Foreseeing from small pieces where a 2-RDM bound needs help: 10 electrons in 8 orbitals of formaldoxime with the three bonds at C each 16° out of plane

Formaldoxime (CH₃NO, SMILES C=NO), with the three bonds at C each 16° out of plane. Bond lengths in Å: C–N 1.26; C–H4 1.09; C–H5 1.08. We keep 10 electrons in 8 localized RHF/cc-pVDZ orbitals, and freeze the other 14. Filled in the mean field: 1 = σ(C–H5), 2 = σ(C–H4), 3 = sp(N), 4 = p(O), 5 = π(C–N). Empty: 6 = π*(C–N), 7 = σ*(C–H4), 8 = σ*(C–H5).

H = Σ h_pq E_pq + ½ Σ (pq|rs)(E_pq E_rs − δ_qr E_ps), where E_pq = a_p†a_q + b_p†b_q, and a and b annihilate up and down electrons. Our bounds are for this finite model, defined by these rounded integrals, with h_pq = h_qp, (pq|rs) = (qp|rs) = (rs|pq) and all others zero. Repulsion integrals under 15 were replaced by their mean field. All energies are in millihartree.
h11 = −3913, h22 = −3907, h33 = −4014, h44 = −3331, h55 = −3944, h66 = −3726, h77 = −3048, h88 = −3024, h12 = −142, h13 = −28, h14 = 2, h15 = −17, h16 = −16, h17 = −31, h18 = −446, h23 = 58, h24 = −2, h25 = −16, h26 = −17, h27 = −418, h28 = −64, h34 = 3, h35 = −7, h37 = −2, h38 = 25, h45 = −71, h46 = 145, h56 = 111, h57 = 2, h58 = −10, h67 = 36, h68 = 24, h78 = 47
(11|11) = 702, (11|22) = 406, (11|33) = 285, (11|44) = 191, (11|55) = 388, (11|66) = 403, (11|77) = 412, (11|88) = 638, (22|22) = 699, (22|33) = 259, (22|44) = 226, (22|55) = 380, (22|66) = 399, (22|77) = 636, (22|88) = 411, (33|33) = 782, (33|44) = 321, (33|55) = 467, (33|66) = 500, (33|77) = 269, (33|88) = 280, (44|44) = 748, (44|55) = 286, (44|66) = 309, (44|77) = 222, (44|88) = 196, (55|55) = 503, (55|66) = 507, (55|77) = 379, (55|88) = 383, (66|66) = 537, (66|77) = 398, (66|88) = 397, (77|77) = 632, (77|88) = 416, (88|88) = 635
(12|12) = 15, (15|15) = 19, (16|16) = 24, (17|17) = 20, (18|18) = 151, (25|25) = 18, (26|26) = 24, (27|27) = 152, (28|28) = 20, (35|35) = 34, (36|36) = 48, (46|46) = 26, (56|56) = 156, (67|67) = 17, (68|68) = 17, (78|78) = 21
(11|12) = 15, (11|16) = 16, (11|27) = 94, (11|28) = 32, (11|45) = −19, (11|46) = −36, (11|56) = 92, (11|57) = 15, (11|58) = −17, (11|67) = 22, (22|12) = 17, (22|17) = 31, (22|18) = 93, (22|26) = 17, (22|37) = −28, (22|45) = −15, (22|46) = −29, (22|56) = 96, (22|57) = −16, (22|58) = 15, (22|68) = 23, (33|17) = −15, (33|18) = 31, (33|27) = 40, (33|37) = 57, (33|38) = −25, (33|45) = 26, (33|46) = −28, (33|56) = −169, (33|78) = −21, (44|18) = 25, (44|46) = 90, (44|56) = −59, (55|18) = 73, (55|27) = 75, (55|46) = −37, (55|56) = −32, (55|78) = −22, (66|18) = 84, (66|27) = 85, (66|37) = 15, (66|46) = −37, (66|56) = −35, (66|78) = −18, (77|17) = 23, (77|18) = 98, (77|37) = −26, (77|45) = −15, (77|46) = −30, (77|56) = 90, (77|68) = 19, (88|27) = 98, (88|28) = 24, (88|45) = −18, (88|46) = −34, (88|56) = 90, (88|67) = 18
(15|16) = 20, (15|18) = −15, (16|68) = 16, (17|78) = 16, (18|27) = 41, (18|56) = 35, (25|26) = 20, (26|67) = 17, (27|56) = 34, (28|78) = 17, (35|36) = −38, (37|56) = −24, (45|56) = −26

We want to raise a lower bound on the energy E of the lowest singlet. In a large molecule, trying every condition would be too slow. Can small pieces of it, as in the method of increments, tell us which to add? The variational 2-RDM (two-electron reduced density matrix) lower bound, or bootstrap, is a semidefinite program. Its unknowns are the one- and two-body moments (expectation values), and it minimizes ⟨H⟩ under conditions that the true state meets. The moments that it finds, the minimizer, need not be those of any state. They can be taken real, and averaged over spin rotations. We start with the sum rules ⟨N⟩ = 10, ⟨E_pq N⟩ = 10⟨E_pq⟩ and ⟨S²⟩ = 0, and with ⟨O†O⟩ ≥ 0 for every O that removes two electrons (the P condition), adds two (Q) or moves one (G). At each step we try several further conditions, and keep the cheapest that gains at least nine tenths as much as the best.

For orbital 1, say, α1 = a1†a1, β1 = b1†b1, α1′ = 1 − α1, n1 = E11, m1 = 2 − n1, and z1 and d1 project on zero and double occupation. A configuration lists the number of electrons in each orbital. The upper bound comes from a truncated configuration-interaction (CI) trial state, here multireference CISD (up to two electrons moved from 22222000, 22220200 or 20222020), at −22189.115. Its main configurations, with their weights rounded down, are 22222000 93.8%, 22220200 3.9%, 20222020 0.70%, 02222002 0.66%, 22022200 0.12%, 11222011 0.09%. We build several such states with the help of full CI, which is affordable here, and pick one with a small error. Full CI also guides the search, by showing how much is left to gain. Numbers are computed in floating point unless they are called proved. Proved bounds are rounded outwards. Unproved energies and gains can be off by 1 in their last digit, as we round them so that they add up. Working uses the printed numbers, an expectation value given without working uses the unrounded moments, and a 0 may be a small number rounded.

We group each empty orbital with the filled one with which it has the largest exchange integral (pq|pq), which gives {1,8}, {2,7}, {3}, {4} and {5,6}. A piece is a few of these groups, with the other orbitals frozen at their mean-field occupations. P, Q and G are exact for two electrons or two holes, so the error starts with pairs of groups. We compare them with the lowest singlet of each such piece that has two to four empty orbitals.
piece | filled orbitals | largest integral that excites both | gap
{1,2,7,8} | σ(C–H5) and σ(C–H4) | (18|27) = 41 | 0.642
{1,5,6,8} | σ(C–H5) and π(C–N) | (18|56) = 35 | 0.718
{2,5,6,7} | σ(C–H4) and π(C–N) | (27|56) = 34 | 0.662
If these errors simply added, the whole bound's would be 2.022.

Step 1. P, Q and G give −22192.895, which leaves a gap of 3.780. We show a few of the moments, rounded, in units of 10⁻⁴. We mostly pick ones that differ a lot from the trial state's, or that a test below depends on.
moment | meaning | trial state | minimizer
m1m2 | holes in σ(C–H5) times holes in σ(C–H4) | 15 | 84
m1n8 | holes in σ(C–H5) times electrons in σ*(C–H5) | 303 | 366
m2n6 | holes in σ(C–H4) times electrons in π*(C–N) | 32 | 206
n6n8 | electrons in π*(C–N) times electrons in σ*(C–H5) | 28 | 218
E81² | a pair from σ(C–H5) to σ*(C–H5) | −1663 | −1754
E87² | a pair from σ*(C–H4) to σ*(C–H5) | 28 | 66
E85m2 | an electron from π(C–N) to σ*(C–H5), times holes in σ(C–H4) | 3 | 92
Against the trial state, the minimizer changes the terms of H that move no electrons by +6.28. Among the others, it saves most on moving a pair from σ(C–H5) to σ*(C–H5) (−1.38), then a pair from σ(C–H4) to σ*(C–H4) (−1.09), then two electrons from sp(N) and π(C–N) to π*(C–N) and σ*(C–H4) (−1.08).
With K = n6 + n7 + n8 electrons excited, ⟨K(K − 1)⟩/⟨K⟩ would be 1 for double excitations alone. It is 1.05 in the trial state and 1.72 in the minimizer, whose excitations come in larger bunches.

To find the numbered tests, we scan thousands of simple inequalities at the minimizer, and pick a few that it breaks, favouring short ones with a large estimated gain.

Erdahl's T2 condition is ⟨O†O + OO†⟩ ≥ 0 for any sum O of products of a creator followed by two annihilators. The three-body terms cancel.
(1) This tests the amplitude for moving a pair from σ(C–H5) to σ(C–H4) with the T2 operators u = b2†a1a8, v = b1†a2a8 and w = b2†a1a5, writing (u,v) for ⟨u†v + vu†⟩.
(u,u) = ⟨α1β2′α8 + α1′β2α8′⟩ = ⟨α1′ − α1′β2′ − α1′α8 + β2′α8⟩ = 98 − 20 − 96 + 24 = 6
(v,v) = ⟨β1′α2α8 + β1α2′α8′⟩ = ⟨α2′ − β1′α2′ + β1′α8 − α2′α8⟩ = 100 − 20 + 87 − 28 = 139
(w,w) = ⟨α1β2′α5 + α1′β2α5′⟩ = ⟨β2′ − α1′β2′ + α1′α5′ − β2′α5′⟩ = 100 − 20 + 47 − 40 = 87
(u,v) = ⟨−a2†b2†b1a1⟩ = −39
(u,w) = ⟨−a8†a5α1′ + a8†a5β2′⟩ = −(−3) + 23 = 26
(v,w) = 0
For O = 4u + v − w, (O,O) = 16(6) + 139 + 87 + 8(−39) − 8(26) − 2(0) = −198, which is impossible. The trial state gives 159.

T1 is like T2, but for products of three annihilators.
(2) This tests the amplitude for moving a pair from σ*(C–H4) to σ*(C–H5) with the T1 operators u = a1a8b8 and v = a1a7b7.
(u,u) = ⟨α1α8β8 + α1′α8′β8′⟩ = ⟨α1′ − α1′α8 − α1′β8 + α8β8⟩ = 98 − 96 − 87 + 85 = 0
(v,v) = ⟨α1α7β7 + α1′α7′β7′⟩ = ⟨α1′ − α1′α7 − α1′β7 + α7β7⟩ = 98 − 27 − 24 + 87 = 134
(u,v) = ⟨a8†b8†b7a7⟩ = 33
For O = 5u − v, (O,O) = 25(0) + 134 − 10(33) = −196, which is impossible. The trial state gives 107.

Braces limit O to some orbitals. Doublet or quartet limits O to that spin. We can ask that a few orbitals have a positive reduced density matrix, with only the electron numbers and spins that the other orbitals can complete. Its higher moments are new unknowns, shared with any other condition on those orbitals.
A condition's cost is its number of Lagrange multipliers: one for an equation or inequality, and r(r + 1)/2 for each spin block with r rows, which makes 6304 for P, Q and G. Its gain is the rise in the bound when we add it and solve again. Its gain in its piece is defined in the same way, for the piece made of its own orbitals, with the conditions kept so far that lie there.
condition | cost | gain in its piece | gain
T1 on {1,5,6,8} | 220 | 0.691 | 0.400
T1 on {2,5,6,7} | 220 | 0.638 | 0.325
quartet T2 on {1,2,7,8} | 300 | 0.614 | 0.461
quartet T2 on {1,5,6,8} | 300 | 0.691 | 0.357
quartet T2 on {2,5,6,7} | 300 | 0.638 | 0.301
density matrix of {1,2,7,8} | 902 | 0.642 | 1.090
We keep the density matrix of {1,2,7,8}, and the gap falls to 2.690.

Step 2.
moment | meaning | trial state | minimizer
m1n8 | holes in σ(C–H5) times electrons in σ*(C–H5) | 303 | 348
m5n8 | holes in π(C–N) times electrons in σ*(C–H5) | 31 | 212
n6n8 | electrons in π*(C–N) times electrons in σ*(C–H5) | 28 | 224
E81² | a pair from σ(C–H5) to σ*(C–H5) | −1663 | −1731
E73E65 | electrons from sp(N) to σ*(C–H4) and from π(C–N) to π*(C–N) | 488 | 673
⟨K(K − 1)⟩/⟨K⟩ is 1.58, against 1.05 in the trial state.

The negative eigenvalues of the whole T1 matrix, over spin orbitals, add up to −901 in those units, with most weight on products of the orbitals 267 (12%), 158 (11%), 558 (6%) and 257 (4%). Those of T2 add up to −4803, led by 6†58 (5%), 6†18 (3%), 5†27 (3%) and 6†56 (3%).

(3) This tests the amplitude for moving an electron from π(C–N) to σ*(C–H5) with the T1 operators u = a1b5a8, v = a1a8b8 and w = b1a5a8.
(u,u) = ⟨α1β5α8 + α1′β5′α8′⟩ = ⟨α8 + α1′β5′ − α1′α8 − β5′α8⟩ = 99 + 40 − 92 − 50 = −3, which is already impossible
(v,v) = ⟨α1α8β8 + α1′α8′β8′⟩ = ⟨α1′ − α1′α8 − α1′β8 + α8β8⟩ = 95 − 92 − 82 + 82 = 3
(w,w) = ⟨β1α5α8 + β1′α5′α8′⟩ = ⟨α8 + β1′α5′ − β1′α8 − α5′α8⟩ = 99 + 40 − 82 − 56 = 1
(u,v) = ⟨b8†b5α1′ − b8†b5α8⟩ = −12 − (−5) = −7
(u,w) = ⟨−a1†b5†b1a5⟩ = 4
(v,w) = ⟨a1†b8†b1a5⟩ = 7
For O = 2u + 2v − w, (O,O) = 4(−3) + 4(3) + 1 + 8(−7) − 4(4) − 4(7) = −99, which is impossible. The trial state gives 34.

T2′ extends T2 by letting each of its two squares add its own single annihilators, on any of the same orbitals, to O.
condition | cost | gain in its piece | gain
T1 on {1,2,7,8} | 220 | 0.000 | 0.000
quartet T2 on {1,2,7,8} | 300 | 0.000 | 0.000
T1 on {1,4,5,6,8} | 875 | 0.665 | 0.308
density matrix of {1,5,6,8} | 902 | 0.718 | 0.500
density matrix of {2,5,6,7} | 902 | 0.662 | 0.458
quartet T2 on {1,4,5,6,8} | 1275 | 0.701 | 0.343
T2′ on {1,5,6,8} | 2928 | 0.718 | 0.350
T2′ on {2,5,6,7} | 2928 | 0.662 | 0.264
The last addition has cut the gain of quartet T2 on {1,2,7,8} from 0.461 to 0.000. We keep the density matrix of {1,5,6,8}, and the gap falls to 2.190.

Step 3. The unit is now 10⁻⁵.
moment | meaning | trial state | minimizer
d6 | π*(C–N) doubly occupied | 4337 | 4489
z2 | σ(C–H4) empty | 770 | 861
m2n6 | holes in σ(C–H4) times electrons in π*(C–N) | 322 | 1882
n6n7 | electrons in π*(C–N) times electrons in σ*(C–H4) | 353 | 1975
E73E65 | electrons from sp(N) to σ*(C–H4) and from π(C–N) to π*(C–N) | 4884 | 6634
⟨K(K − 1)⟩/⟨K⟩ is 1.36, against 1.05 in the trial state.

(4) This tests the amplitude for moving an electron from σ(C–H4) to σ*(C–H4) with the T2 operators u = b2†a2a7, v = b6†a2a6 and w = b6†a5a7.
(u,u) = ⟨α2β2′α7 + α2′β2α7′⟩ = ⟨α2′ − α2′β2′ − α2′α7 + β2′α7⟩ = 970 − 861 − 932 + 842 = 19
(v,v) = ⟨α2α6β6′ + α2′α6′β6⟩ = ⟨α6 − α2′α6 + α2′β6 − α6β6⟩ = 4696 − 481 + 460 − 4489 = 186
(w,w) = ⟨α5β6′α7 + α5′β6α7′⟩ = ⟨α7 + α5′β6 − α5′α7 − β6α7⟩ = 1002 + 4247 − 366 − 506 = 4377
(u,v) = ⟨−a7†b6†b2a6⟩ = 74
(u,w) = ⟨−a2†b6†b2a5⟩ = 71
(v,w) = ⟨a5†a7†a6a2⟩ = −591
For O = 10u − 6v − w, (O,O) = 100(19) + 36(186) + 4377 − 120(74) − 20(71) + 12(−591) = −4419, which is impossible. The trial state gives 6601.

From here on, if no candidate gains much, we also try T2′ on one or two pieces of three groups, which we pick by an estimate on the whole molecule.
condition | cost | gain in its piece | gain
T1 on {1,5,6,8} | 220 | 0.000 | 0.000
T1 on {2,5,6,7} | 220 | 0.638 | 0.161
quartet T2 on {1,2,7,8} | 300 | 0.000 | 0.000
T1 on {2,4,5,6,7} | 875 | 0.618 | 0.197
density matrix of {2,5,6,7} | 902 | 0.662 | 0.510
quartet T2 on {2,3,5,6,7} | 1275 | 0.683 | 0.594
We keep quartet T2 on {2,3,5,6,7}, and the gap falls to 1.596.

Step 4. The unit is now 10⁻⁴.
moment | meaning | trial state | minimizer
m2m5 | holes in σ(C–H4) times holes in π(C–N) | 23 | 110
m2n6 | holes in σ(C–H4) times electrons in π*(C–N) | 32 | 135
n6n7 | electrons in π*(C–N) times electrons in σ*(C–H4) | 35 | 143
E72² | a pair from σ(C–H4) to σ*(C–H4) | −1714 | −1749
E81² | a pair from σ(C–H5) to σ*(C–H5) | −1663 | −1709
Against the trial state, the minimizer changes the terms of H that move no electrons by +4.11. Among the others, it saves most on moving a pair from σ(C–H5) to σ*(C–H5) (−0.71), then a pair from σ(C–H4) to σ*(C–H4) (−0.54), then two electrons from σ(C–H5) and π(C–N) to π*(C–N) and σ*(C–H5) (−0.48).
⟨K(K − 1)⟩/⟨K⟩ is 1.28, against 1.05 in the trial state.

The negative eigenvalues of T1 add up to −190, led by 178 (9%), 278 (8%), 128 (7%) and 568 (5%). Those of T2 add up to −1322, led by 6†56 (4%), 5†56 (3%), 5†27 (2%) and 2†18 (2%).

condition | cost | gain in its piece | gain
T1 on {2,5,6,7} | 220 | 0.638 | 0.003
quartet T2 on {1,2,7,8} | 300 | 0.000 | 0.000
density matrix of {2,5,6,7} | 902 | 0.662 | 0.091
quartet T2 on {1,3,5,6,8} | 1275 | 0.004 | 0.003
T1 on {1,2,5,6,7,8} | 2695 | 0.673 | 0.243
T2′ on {1,5,6,8} | 2928 | 0.000 | 0.000
T2′ on {1,4,5,6,8} | 10455 | 0.021 | 0.005
We keep T1 on {1,2,5,6,7,8}, and the gap falls to 1.353.

Step 5.
moment | meaning | trial state | minimizer
m2m5 | holes in σ(C–H4) times holes in π(C–N) | 23 | 68
m2n6 | holes in σ(C–H4) times electrons in π*(C–N) | 32 | 93
n6n7 | electrons in π*(C–N) times electrons in σ*(C–H4) | 35 | 99
E81² | a pair from σ(C–H5) to σ*(C–H5) | −1663 | −1701
E81E65 | electrons from σ(C–H5) to σ*(C–H5) and from π(C–N) to π*(C–N) | −609 | −676

condition | cost | gain in its piece | gain
T1 on {1,2,7,8} | 220 | 0.000 | 0.000
density matrix of {2,5,6,7} | 902 | 0.662 | 0.024
quartet T2 on {1,2,4,7,8} | 1275 | 0.000 | 0.001
T2′ on {1,5,6,8} | 2928 | 0.000 | 0.000
quartet T2 on {1,2,5,6,7,8} | 4095 | 0.060 | 0.037
T2′ on {2,3,5,6,7} | 10455 | 0.197 | 0.074
T2′ on {2,4,5,6,7} | 10455 | 0.699 | 0.008
T2′ on {1,2,5,6,7,8} | 30201 | 0.420 | 0.456
We keep T2′ on {1,2,5,6,7,8}, and the gap falls to 0.897.

In one more step we solve with 7 conditions, but the one that we would keep narrows the gap by only 5%. We stop without it.

At three of the five steps, a condition with the largest gain in its piece also gained most in the whole. But at one of those steps it shared that largest gain with one that did worse in the whole. These five additions cost 35975. Leaving out each addition in turn would lose 0.000, 0.000, 0.075, 0.004 and 0.456. So the density matrix of {1,2,7,8}, for one, could now be dropped. For comparison, P, Q and G would leave 1.344 with all of T1 at a cost of 15792, or 0.274 with all of T2′ at a cost of 164856.

For the conditions that we kept, the Lagrange multipliers write H as a constant plus terms with nonnegative expectation values (a sum-of-squares certificate, too long to print). Rounding them and the trial state, checking in exact arithmetic and rounding the result outwards proves −22190.013 ≤ E ≤ −22189.115.
Evaluating the certificate in the trial state shows where the remaining gap is, rounded so as to add up: 0.018 in P, 0.091 in Q, 0.413 in G, 0.073 in quartet T2 on {2,3,5,6,7}, 0.018 in T1 on {1,2,5,6,7,8} and 0.284 in T2′ on {1,2,5,6,7,8}. The other conditions have under 0.001 each. Full CI gives −22189.322, so 0.207 of the gap is the trial state's own error.